Cutting planes from counting electrons and coupling spins: 7 electrons in 7 orbitals of CoAl⁺ at 4.35 Å

CoAl⁺, with its nuclei 4.35 Å apart along z. We keep 7 electrons in 7 atom-centred combinations of ROHF/def2-SVP orbitals of the quartet, and freeze the other 32. They are 1 = s(Al), 2 = dxy(Co), 3 = s(Co), 4 = p(Al→Co), 5 = dxz(Co), 6 = d(Co), 7 = px(Al).

H = Σ h_pq E_pq + ½ Σ (pq|rs)(E_pq E_rs − δ_qr E_ps), where E_pq = a_p†a_q + b_p†b_q, and a and b annihilate up and down electrons. Our bounds are for this finite model, defined by these rounded integrals, with h_pq = h_qp, (pq|rs) = (qp|rs) = (rs|pq) and all others zero. All energies are in millihartree.
h11 = −1635, h22 = −3651, h33 = −1989, h44 = −1423, h55 = −3598, h66 = −3648, h77 = −1353, h13 = 9, h14 = −102, h16 = 4, h34 = −17, h36 = −29, h46 = 8, h57 = 6
(11|11) = 363, (11|22) = 122, (11|33) = 130, (11|44) = 308, (11|55) = 124, (11|66) = 123, (11|77) = 319, (22|22) = 910, (22|33) = 355, (22|44) = 135, (22|55) = 849, (22|66) = 870, (22|77) = 117, (33|33) = 273, (33|44) = 140, (33|55) = 356, (33|66) = 356, (33|77) = 124, (44|44) = 294, (44|55) = 137, (44|66) = 136, (44|77) = 269, (55|55) = 928, (55|66) = 846, (55|77) = 118, (66|66) = 928, (66|77) = 117, (77|77) = 312
(13|13) = 1, (14|14) = 63, (17|17) = 68, (23|23) = 7, (25|25) = 35, (26|26) = 24, (34|34) = 5, (35|35) = 7, (36|36) = 7, (47|47) = 17, (56|56) = 41
(11|13) = −3, (11|14) = −1, (11|34) = −6, (11|36) = 1, (22|13) = −5, (22|14) = 23, (22|16) = −2, (22|34) = −2, (22|36) = 7, (22|46) = −3, (22|57) = −2, (33|13) = −2, (33|14) = 24, (33|34) = 6, (33|36) = 2, (44|13) = 1, (44|14) = −3, (44|34) = −2, (44|36) = 2, (55|13) = −5, (55|14) = 24, (55|16) = −2, (55|34) = −1, (55|36) = 10, (55|46) = −4, (55|57) = −3, (66|13) = −5, (66|14) = 23, (66|16) = −2, (66|34) = −2, (66|36) = 7, (66|46) = −4, (66|57) = −2, (77|13) = −2, (77|14) = −4, (77|34) = −4, (77|36) = 1
(13|14) = −4, (13|34) = 1, (14|34) = 7, (14|36) = 1, (17|35) = 1, (17|47) = −2, (23|24) = −1, (23|26) = −1, (35|56) = 2, (36|46) = −1, (37|47) = −1

How far can a lower bound on the energy E of the lowest quartet be raised by linear inequalities that can be derived by hand, with no new matrix conditions? The variational 2-RDM (two-electron reduced density matrix) lower bound, or bootstrap, is a semidefinite program. Its unknowns are the one- and two-body moments (expectation values), and it minimizes ⟨H⟩ under conditions that the true state meets. The moments that it finds, the minimizer, need not be those of any state. They can be taken real, and averaged over spin rotations and the changes of orbitals' signs that leave H unchanged. For an open shell, averaging over rotations makes the program smaller but the bound weaker. We start with the sum rules ⟨N⟩ = 7, ⟨E_pq N⟩ = 7⟨E_pq⟩ and ⟨S²⟩ = 15/4, and with ⟨O†O⟩ ≥ 0 for every O that removes two electrons (the P condition), adds two (Q) or moves one (G). At each step we try several further conditions, and keep the cheapest that gains at least three quarters as much as the best.

For orbital 1, say, n1 = E11, m1 = 2 − n1, q1 = n1 − 1, S1 is its spin, and z1, s1 and d1 project on zero, single and double occupation. A configuration lists the number of electrons in each orbital. The upper bound comes from a truncated configuration-interaction (CI) trial state, here CI in the configurations 2210110, 2201110, 0210112, 0201112, 1211110 and 0212110, at −11753.717. Its main configurations, with their weights rounded down, are 2210110 53.7%, 2201110 42.7%, 0210112 1.0%, 0201112 0.95%, 1211110 0.81%, 0212110 0.76%. We build several such states with the help of full CI, which is affordable here, and pick one with a small error. Full CI also guides the search, by showing how much is left to gain. Numbers are computed in floating point unless they are called proved. Proved bounds are rounded outwards. Unproved energies and gains can be off by 1 in their last digit, as we round them so that they add up. Working uses the printed numbers, an expectation value given without working uses the unrounded moments, and a 0 may be a small number rounded.

Step 1. P, Q and G give −11791.387, which leaves a gap of 37.670. We show a few of the moments, rounded, in units of 10⁻³. We mostly pick ones that differ a lot from the trial state's, or that a test below depends on.
moment | meaning | trial state | minimizer
m2 | holes in dxy(Co) | 0 | 466
q3 | excess electrons in s(Co) | −437 | −56
q4 | excess electrons in p(Al→Co) | −540 | −631
m1m2 | holes in s(Al) times holes in dxy(Co) | 0 | 104
m2q6 | holes in dxy(Co) times excess electrons in d(Co) | 0 | 168
q4n7 | excess electrons in p(Al→Co) times electrons in px(Al) | −21 | −135
E41² | a pair from s(Al) to p(Al→Co) | −128 | −230
Against the trial state, the minimizer changes the terms of H that move no electrons by −40.07. Among the others, it saves most on moving a pair from s(Al) to p(Al→Co) (−6.39).

To find the numbered tests, we scan thousands of simple inequalities at the minimizer, and pick a few that it breaks, favouring short ones with a large estimated gain.

(1) An odd number of electrons in s(Al) and px(Al) leaves a net spin. With Y = m1 − 2 q4 − n7 − 1 and T = S1 − S7, Y + 2Tz is odd, so its square is at least 1, and averaging over rotations gives 3Y² + 4T² ≥ 3.
⟨Y²⟩ = ⟨5 − m1 + 4 q4 + 3 n7 + 2 z1 − 4 s4 + 2 d7 − 4 m1q4 − 2 m1n7 + 4 q4n7⟩ = 5000 − 97 + 4(−631) + 3(136) + 2(45) − 4(341) + 2(24) − 4(38) − 2(125) + 4(−135) = 619
⟨T²⟩ = ⟨¾ s1 + ¾ s7 − 2 S1·S7⟩ = ¾(8) + ¾(88) − 2(6) = 60
⟨3Y² + 4T² − 3⟩ = 3(619) + 4(60) − 3000 = −903, which is impossible. The trial state gives 0.

(2) Let F be the part of H on s(Al), dxy(Co) and d(Co), with the mean field of electrons outside (1 in orbital 3, 1 in orbital 4, 1 in orbital 5), which makes h11 = −1105, h22 = −2333, h66 = −2334, h12 = 0, h16 = 2 and h26 = 0.
Diagonalizing it for each number of electrons and spin that can occur there, and rounding down to eighths, shows that F is at least: (0, 0) 0, (1, ½) −2334.125, (2, 0) −3773.375, (2, 1) −3821, (3, ½) −4681.125, (3, 3/2) −4681, (4, 0) −5131.375, (4, 1) −5178.125, (5, ½) −5487.125, (6, 0) −4931.
With X = n1 + n2 + n6 − 5 and T = S1 + S2 + S6, it follows that F ≥ L = −5470.125 − 273 X + 65 X² − 23 T². This is a subsystem constraint.
As plain numbers, the minimizer has ⟨F⟩ = −5381.52, ⟨X⟩ = −0.4883, ⟨X²⟩ = 0.525 and ⟨T²⟩ = 1.1564, so ⟨F − L⟩ = −5381.52 + 5470.125 + 273(−0.4883) − 65(0.525) + 23(1.1564) ≈ −52.23, which is impossible. The trial state gives 9.26. Mixing in 52.23/61.49 ≈ 85% of the trial state would repair it, so alone it can close at most that much of the gap.

(3) X = m2 − q5 − q6, or 4 less the electrons in dxy(Co), dxz(Co) and d(Co), takes integer values, so X² ≥ X.
⟨X⟩ = ⟨m2 − q5 − q6⟩ = 466 − 39 − 75 = 352
⟨X²⟩ = ⟨2 + m2 + 2 z2 − s5 − s6 − 2 m2q5 − 2 m2q6 + 2 q5q6⟩ = 2000 + 466 + 2(0) − 961 − 923 − 2(113) − 2(168) + 2(54) = 128
⟨½X(X − 1)⟩ = ½(128) − ½(352) = −112, which is impossible. The trial state gives 0.

A triangle inequality says that the probabilities of an occupation pattern on three spin orbitals and of its opposite have a nonnegative sum.
A condition's cost is its number of Lagrange multipliers: one for an equation or inequality, and r(r + 1)/2 for each spin block with r rows, which makes 3724 for P, Q and G. Its gain is the rise in the bound when we add it and solve again.
condition | cost | gain
(1) alone | 1 | 3.727
(2) alone | 1 | 5.191
(3) alone | 1 | 27.472
(1), (2) and (3) | 3 | 29.611
(3) for every choice of orbitals | 35 | 28.913
(1) for every choice of orbitals | 105 | 5.554
all triangle inequalities | 728 | 7.064
We keep (3) alone, and the gap falls to 10.198.

Step 2. The unit is now 10⁻⁴.
moment | meaning | trial state | minimizer
m2 | holes in dxy(Co) | 0 | 893
z1 | s(Al) empty | 276 | 466
q4n7 | excess electrons in p(Al→Co) times electrons in px(Al) | −208 | −857
S3·S4 | spin correlation of s(Co) and p(Al→Co) | 20 | −575
E41² | a pair from s(Al) to p(Al→Co) | −1284 | −2164

(4) W = S1·S3 − 3 S1·S4 vanishes unless s(Al) has an unpaired electron. If only orbital 3 has one too, W ≥ −¾, and if only 4 has, W ≥ −¾. If both have, W is −½ in the quartet and ½ ± ½√13 in the doublets. So, rounding down, W ≥ −(11/8) s1.
⟨(11/8) s1 + S1·S3 − 3 S1·S4⟩ = (11/8)(98) + (−144) − 3(91) ≈ −282, which is impossible. The trial state gives 194. So alone it can close at most 282/476 ≈ 59% of the gap.

(5) X = m1 − q4 − n7, or 3 less the electrons in s(Al), p(Al→Co) and px(Al), takes integer values, so X² ≥ X.
⟨X⟩ = ⟨m1 − q4 − n7⟩ = 1030 − (−5598) − 987 = 5641
⟨X²⟩ = ⟨1 + m1 + n7 + 2 z1 − s4 + 2 d7 − 2 m1q4 − 2 m1n7 + 2 q4n7⟩ = 10000 + 1030 + 987 + 2(466) − 4111 + 2(270) − 2(404) − 2(1207) + 2(−857) = 4442
⟨½X(X − 1)⟩ = ½(4442) − ½(5641) = −599.5, which is impossible. The trial state gives 0.

(6) An odd number of electrons in s(Al), p(Al→Co) and px(Al) leaves a net spin. With Y = m1 − q4 − n7 and T = S1 − S4 + S7, Y + 2Tz is odd, so 3Y² + 4T² ≥ 3.
⟨Y²⟩ = ⟨1 + m1 + n7 + 2 z1 − s4 + 2 d7 − 2 m1q4 − 2 m1n7 + 2 q4n7⟩ = 10000 + 1030 + 987 + 2(466) − 4111 + 2(270) − 2(404) − 2(1207) + 2(−857) = 4442
⟨T²⟩ = ⟨¾ s1 + ¾ s4 + ¾ s7 − 2 S1·S4 + 2 S1·S7 − 2 S4·S7⟩ = ¾(98) + ¾(4111) + ¾(447) − 2(91) + 2(28) − 2(30) = 3306
⟨3Y² + 4T² − 3⟩ = 3(4442) + 4(3306) − 30000 = −3450, which is impossible. The trial state gives 816. So alone it can close at most 3450/4266 ≈ 81% of the gap.

condition | cost | gain
(4) alone | 1 | 0.206
(5) alone | 1 | 6.073
(6) alone | 1 | 1.251
(4), (5) and (6) | 3 | 6.094
(5) for every choice of orbitals | 35 | 6.073
(6) for every choice of orbitals | 105 | 2.601
(1) for every choice of orbitals | 105 | 2.778
(4) for every choice of orbitals | 210 | 0.206
all triangle inequalities | 728 | 3.028
We keep (5) alone, and the gap falls to 4.125.

Step 3.
moment | meaning | trial state | minimizer
m2 | holes in dxy(Co) | 0 | 292
s3 | s(Co) singly occupied | 5633 | 5031
m1m2 | holes in s(Al) times holes in dxy(Co) | 0 | 483
E41² | a pair from s(Al) to p(Al→Co) | −1284 | −1706
E63² | a pair from s(Co) to d(Co) | 0 | −122

(7) An orbital that is empty or doubly occupied acts as a spin ½ (Anderson's pseudospin), which adding a pair flips. W = ¼[(n3 − 1)(n6 − 1) − (E36² + E63²)] is a product of the pseudospins of s(Co) and d(Co). It is ¼ or −¾ if neither is singly occupied, and otherwise 0. So W ≤ ¼(1 − s6).
⟨¼(1 − s6) − W⟩ = ⟨¼ − ¼ s6 − ¼ q3q6 + ½ E63²⟩ = 2500 − ¼(9939) − ¼(16) + ½(−122) ≈ −50, which is impossible. The trial state gives 0.

(8) While s(Co) holds one electron, the other orbitals have spin 1 or 2, to make 3/2 in all. Then S3·S = ½(S² + S3² − (S − S3)²) is 5/4 or −¾. So S3·S ≤ (5/4) s3.
⟨S3·S⟩ = ⟨¾ s3 + S1·S3 + S2·S3 + S3·S4 + S3·S5 + S3·S6 + S3·S7⟩ = ¾(5031) + (−12) + 3 + (−18) + 1410 + 1388 + (−5) ≈ 6539
⟨(5/4) s3 − S3·S⟩ = (5/4)(5031) − 6539 ≈ −250, which is impossible. The trial state gives 32.

(9) The spin of dxz(Co) can couple to s(Co) only while that holds one electron, and S3·S5 is −¾ in a singlet and ¼ in a triplet. So S3·S5 ≤ ¼ s3.
⟨¼ s3 − S3·S5⟩ = ¼(5031) − 1410 ≈ −152, which is impossible. The trial state gives 6.

condition | cost | gain
(7) alone | 1 | 0.017
(8) alone | 1 | 0.140
(9) alone | 1 | 0.158
(7), (8) and (9) | 3 | 0.209
(8) for every choice of orbitals | 7 | 0.194
(7) for every choice of orbitals | 42 | 0.039
(9) for every choice of orbitals | 42 | 0.397
(1) for every choice of orbitals | 105 | 0.000
all triangle inequalities | 728 | 0.112
The last addition has cut the gain of (1) for every choice of orbitals from 2.778 to 0.000. We keep (9) for every choice of orbitals, and the gap falls to 3.728.

Step 4.
moment | meaning | trial state | minimizer
m2 | holes in dxy(Co) | 0 | 261
m2q6 | holes in dxy(Co) times excess electrons in d(Co) | 0 | 130
q4n7 | excess electrons in p(Al→Co) times electrons in px(Al) | −208 | −95
S2·S5 | spin correlation of dxy(Co) and dxz(Co) | 0 | 55
E41² | a pair from s(Al) to p(Al→Co) | −1284 | −1655
Against the trial state, the minimizer changes the terms of H that move no electrons by +3.08. Among the others, it saves most on moving a pair from s(Al) to p(Al→Co) (−2.34), then a pair from s(Al) to px(Al) (−1.97), then an electron from s(Al) to p(Al→Co) (−1.49).

(10) While dxy(Co) holds one electron, the other orbitals have spin 1 or 2, to make 3/2 in all. Then S2·S = ½(S² + S2² − (S − S2)²) is 5/4 or −¾. So S2·S ≤ (5/4) s2.
⟨S2·S⟩ = ⟨¾ s2 + S1·S2 + S2·S3 + S2·S4 + S2·S5 + S2·S6 + S2·S7⟩ = ¾(220) + 10 + 47 + 26 + 55 + 33 + 34 = 370
⟨(5/4) s2 − S2·S⟩ = (5/4)(220) − 370 = −95, which is impossible. The trial state gives 0.

(11) W = ¼[(n4 − 1)(n7 − 1) + (E47² + E74²)] is a product of the pseudospins of p(Al→Co) and px(Al). It is ¼ or −¾ if neither is singly occupied, and otherwise 0. So W ≤ ¼(1 − s4).
⟨¼(1 − s4) − W⟩ = ⟨¼ + ¼ q4 − ¼ s4 − ¼ q4n7 − ½ E74²⟩ = 2500 + ¼(−5286) − ¼(4440) − ¼(−95) − ½(233) = −24.25, which is impossible. The trial state gives 1.

(12) X = m2 − q6, or 3 less the electrons in dxy(Co) and d(Co), takes integer values, so X² ≥ X.
⟨X⟩ = ⟨m2 − q6⟩ = 261 − 69 = 192
⟨X²⟩ = ⟨1 + m2 + 2 z2 − s6 − 2 m2q6⟩ = 10000 + 261 + 2(21) − 9927 − 2(130) = 116
⟨½X(X − 1)⟩ = ½(116) − ½(192) = −38, which is impossible. The trial state gives 0.

condition | cost | gain
(10) alone | 1 | 0.011
(11) alone | 1 | 0.031
(12) alone | 1 | 0.046
(8) alone | 1 | 0.000
(10) for every choice of orbitals | 7 | 0.037
(8) for every choice of orbitals | 7 | 0.037
(12) for every choice of orbitals | 21 | 0.046
(11) for every choice of orbitals | 42 | 0.046
all triangle inequalities | 728 | 0.065
We keep all triangle inequalities, and the gap falls to 3.663.

Step 5.
moment | meaning | trial state | minimizer
m2 | holes in dxy(Co) | 0 | 208
n7 | electrons in px(Al) | 399 | 647
m2q3 | holes in dxy(Co) times excess electrons in s(Co) | 0 | 170
E41² | a pair from s(Al) to p(Al→Co) | −1284 | −1635
E63² | a pair from s(Co) to d(Co) | 0 | −110

(13) W = ¼[(n3 − 1)(n6 − 1) + (E36² + E63²)] is a product of the pseudospins of s(Co) and d(Co). It is ¼ or −¾ if neither is singly occupied, and otherwise 0. So W ≥ −¾(1 − s6).
⟨¾(1 − s6) + W⟩ = ⟨¾ − ¾ s6 + ¼ q3q6 + ½ E63²⟩ = 7500 − ¾(9954) + ¼(−29) + ½(−110) = −27.75, which is impossible. The trial state gives 0.

(14) An odd number of electrons in dxy(Co) and s(Co) leaves a net spin. With Y = m2 − q3 − 2 q6 and T = S2 − S3, Y + 2Tz is odd, so 3Y² + 4T² ≥ 3.
⟨Y²⟩ = ⟨5 + m2 + 2 z2 − s3 − 4 s6 − 2 m2q3 − 4 m2q6 + 4 q3q6⟩ = 50000 + 208 + 2(25) − 5153 − 4(9954) − 2(170) − 4(77) + 4(−29) = 4525
⟨T²⟩ = ⟨¾ s2 + ¾ s3 − 2 S2·S3⟩ = ¾(158) + ¾(5153) − 2(9) ≈ 3965
⟨3Y² + 4T² − 3⟩ = 3(4525) + 4(3965) − 30000 = −565, which is impossible. The trial state gives 0.

condition | cost | gain
(13) alone | 1 | 0.008
(14) alone | 1 | 0.060
(12) alone | 1 | 0.004
(13) and (14) | 2 | 0.062
(13) for every choice of orbitals | 42 | 0.017
(11) for every choice of orbitals | 42 | 0.036
(14) for every choice of orbitals | 105 | 0.076
We keep (14) alone, and the gap falls to 3.603.

Erdahl's T1 condition is ⟨O†O + OO†⟩ ≥ 0 for any sum O of products of three annihilators. The three-body terms cancel. T2 is like T1, but for products of a creator followed by two annihilators. T2′ extends T2 by letting each of its two squares add its own single annihilators, on any of the same orbitals, to O.
These five additions cost 773, and close 90% of the gap. Leaving out each addition in turn would lose 22.985, 3.456, 0.290, 0.098 and 0.060. For comparison, P, Q and G would leave 22.418 with all of T1 at a cost of 6958, or 29.855 with all of T2′ at a cost of 74781. On top of all of T2′, our inequalities would still gain 29.194, so it doesn't imply them all.

For the member of the multiplet with Sz = S, which S₊ annihilates, instead of the average over rotations, P, Q and G alone would cost 10675 and leave an energy gap of 15.920.

For the conditions that we kept, the Lagrange multipliers write H as a constant plus terms with nonnegative expectation values (a sum-of-squares certificate, too long to print). Rounding them and the trial state, checking in exact arithmetic and rounding the result outwards proves −11757.320 ≤ E ≤ −11753.716.
Evaluating the certificate in the trial state shows where the remaining gap is, rounded so as to add up: 0.416 in P, 0.860 in Q, 2.276 in G, 0.050 in (9) for every choice of orbitals and 0.001 in all triangle inequalities. The other conditions have under 0.001 each. Full CI gives −11754.183, so 0.466 of the gap is the trial state's own error.